When does a star of 3 + 2 + 2 relativistic bosons with masses 1, 2 and 6 collapse?

In the 3D continuum, H = Σ √(pᵢ² + mᵢ²) − GΣ mᵢmⱼ/rᵢⱼ, with ħ = c = 1. The bosons are 3 of mass 1 (A), 2 of mass 2 (B) and 2 of mass 6 (C). Bound G*, the coupling beyond which H has no lower bound.

Final and intermediate bounds are rounded outwards (lower ones down, upper ones up), with each t rounded up. Gaps come from the printed bounds.

1. Sharing out the pairs. By Kato's inequality, √(p² + m²) ≥ |p| ≥ 2/(πr) about any point. Split each pair's attraction between its two ends, and call a particle's total its load. Then H ≥ 0 if G times every load is at most 2/π. In units of G, the strengths total 3 for AA, 4 for BB, 36 for CC, 12 for AB, 36 for AC and 48 for BC.
Split evenly, each A carries (3 + 0.5·12 + 0.5·36)/3 = 9, B carries (4 + 0.5·12 + 0.5·48)/2 = 17 and C carries (36 + 0.5·36 + 0.5·48)/2 = 39. So G* ≥ 2/(π·39) ≥ 0.01632.
If A takes all of AB, A takes all of AC and B takes 0.83 of BC, each A carries (3 + 12 + 36)/3 = 17, B carries (4 + 0.83·48)/2 = 21.92 and C carries (36 + 0.17·48)/2 = 22.08. So G* ≥ 2/(π·22.08) ≥ 0.02883.

2. A collapsing state. √(p² + m²) ≤ |p| + m, and e^(−ar) has ⟨|p|⟩ = 8a/(3π). Clouds from e^(−ar) and e^(−br) have ⟨1/r₁₂⟩ = ab(a² + 3ab + b²)/(a + b)³, which is 5a/8 at a = b. Put A in e^(−λr), B in e^(−4λr) and C in e^(−7λr). The kinetic energy is at most the rest mass plus 200λ/(3π). The attraction is Gλ times 3·5·1/8 + 4·5·4/8 + 36·5·7/8 + 12·4·(1² + 3·4 + 4²)/5³ + 36·7·(1² + 3·7 + 7²)/8³ + 48·4·7·(4² + 3·4·7 + 7²)/11³ ≥ 365.91. If that wins, ⟨H⟩ → −∞ as λ grows, so G* ≤ 200/(3π·365.91) ≤ 0.05800.

Result: 0.02883 ≤ G* ≤ 0.05800. Relative to the upper bound, 0.05800, the gaps are 71.9% (even split) and 50.3% (tuned split).

Below collapse, use √(p² + m²) ≥ t|p| + m√(1 − t²) with t ≥ πG·load/2, so that t|p| cancels each load. From above, ⟨√(p² + m²)⟩ ≤ √(⟨p²⟩ + m²). At G = 0.02, t = 0.535, 0.689, 0.694 puts the lowest energy above 3·√(1 − 0.535²) + 4·√(1 − 0.689²) + 12·√(1 − 0.694²) ≥ 14.073. Step 2's state at λ = 0.22 puts it below 3·√(0.22² + 1²) + 2·√(0.88² + 2²) + 2·√(1.54² + 6²) − 0.02·0.22·365.91 ≤ 18.221, against the rest mass 19.

Second case. The bosons are 3 of mass 1 (A), 2 of mass 3 (B) and 2 of mass 10 (C).

1. Sharing out the pairs. In units of G, the strengths total 3 for AA, 9 for BB, 100 for CC, 18 for AB, 60 for AC and 120 for BC.
Split evenly, each A carries (3 + 0.5·18 + 0.5·60)/3 = 14, B carries (9 + 0.5·18 + 0.5·120)/2 = 39 and C carries (100 + 0.5·60 + 0.5·120)/2 = 95. So G* ≥ 2/(π·95) ≥ 0.00670.
If A takes all of AB, A takes all of AC and B takes 0.88 of BC, each A carries (3 + 18 + 60)/3 = 27, B carries (9 + 0.88·120)/2 = 57.3 and C carries (100 + 0.12·120)/2 = 57.2. So G* ≥ 2/(π·57.3) ≥ 0.01111.

2. A collapsing state. Put A in a state so wide that only its rest mass counts, B in e^(−λr) and C in e^(−2λr). The kinetic energy is at most the rest mass plus 48λ/(3π). The attraction is Gλ times 9·5·1/8 + 100·5·2/8 + 120·2·(1² + 3·2 + 2²)/3³ ≥ 228.40. If that wins, ⟨H⟩ → −∞ as λ grows, so G* ≤ 48/(3π·228.40) ≤ 0.02230.

Result: 0.01111 ≤ G* ≤ 0.02230. Relative to the upper bound, 0.02230, the gaps are 70.0% (even split) and 50.2% (tuned split).

At G = 0.008, t = 0.340, 0.721, 0.719 puts the lowest energy above 3·√(1 − 0.340²) + 6·√(1 − 0.721²) + 20·√(1 − 0.719²) ≥ 20.87. Step 2's state at λ = 1.3 puts it below 3 + 2·√(1.3² + 3²) + 2·√(2.6² + 10²) − 0.008·1.3·228.40 ≤ 27.83, against the rest mass 29.

Third case. The bosons are 3 of mass 2 (A), 2 of mass 3 (B) and 2 of mass 4 (C).

1. Sharing out the pairs. In units of G, the strengths total 12 for AA, 9 for BB, 16 for CC, 36 for AB, 48 for AC and 48 for BC.
Split evenly, each A carries (12 + 0.5·36 + 0.5·48)/3 = 18, B carries (9 + 0.5·36 + 0.5·48)/2 = 25.5 and C carries (16 + 0.5·48 + 0.5·48)/2 = 32. So G* ≥ 2/(π·32) ≥ 0.01989.
If A takes 0.35 of AB, A takes all of AC and B takes 0.33 of BC, each A carries (12 + 0.35·36 + 48)/3 = 24.2, B carries (9 + 0.65·36 + 0.33·48)/2 = 24.12 and C carries (16 + 0.67·48)/2 = 24.08. So G* ≥ 2/(π·24.2) ≥ 0.02630.

2. A collapsing state. Put A in e^(−4λr), B in e^(−5λr) and C in e^(−6λr). The kinetic energy is at most the rest mass plus 272λ/(3π). The attraction is Gλ times 12·5·4/8 + 9·5·5/8 + 16·5·6/8 + 36·4·5·(4² + 3·4·5 + 5²)/9³ + 48·4·6·(4² + 3·4·6 + 6²)/10³ + 48·5·6·(5² + 3·5·6 + 6²)/11³ ≥ 524.09. If that wins, ⟨H⟩ → −∞ as λ grows, so G* ≤ 272/(3π·524.09) ≤ 0.05507.

Result: 0.02630 ≤ G* ≤ 0.05507. Relative to the upper bound, 0.05507, the gaps are 63.9% (even split) and 52.2% (tuned split).

At G = 0.01, t = 0.381, 0.379, 0.379 puts the lowest energy above 6·√(1 − 0.381²) + 6·√(1 − 0.379²) + 8·√(1 − 0.379²) ≥ 18.503. Step 2's state at λ = 0.09 puts it below 3·√(0.36² + 2²) + 2·√(0.45² + 3²) + 2·√(0.54² + 4²) − 0.01·0.09·524.09 ≤ 19.765, against the rest mass 20.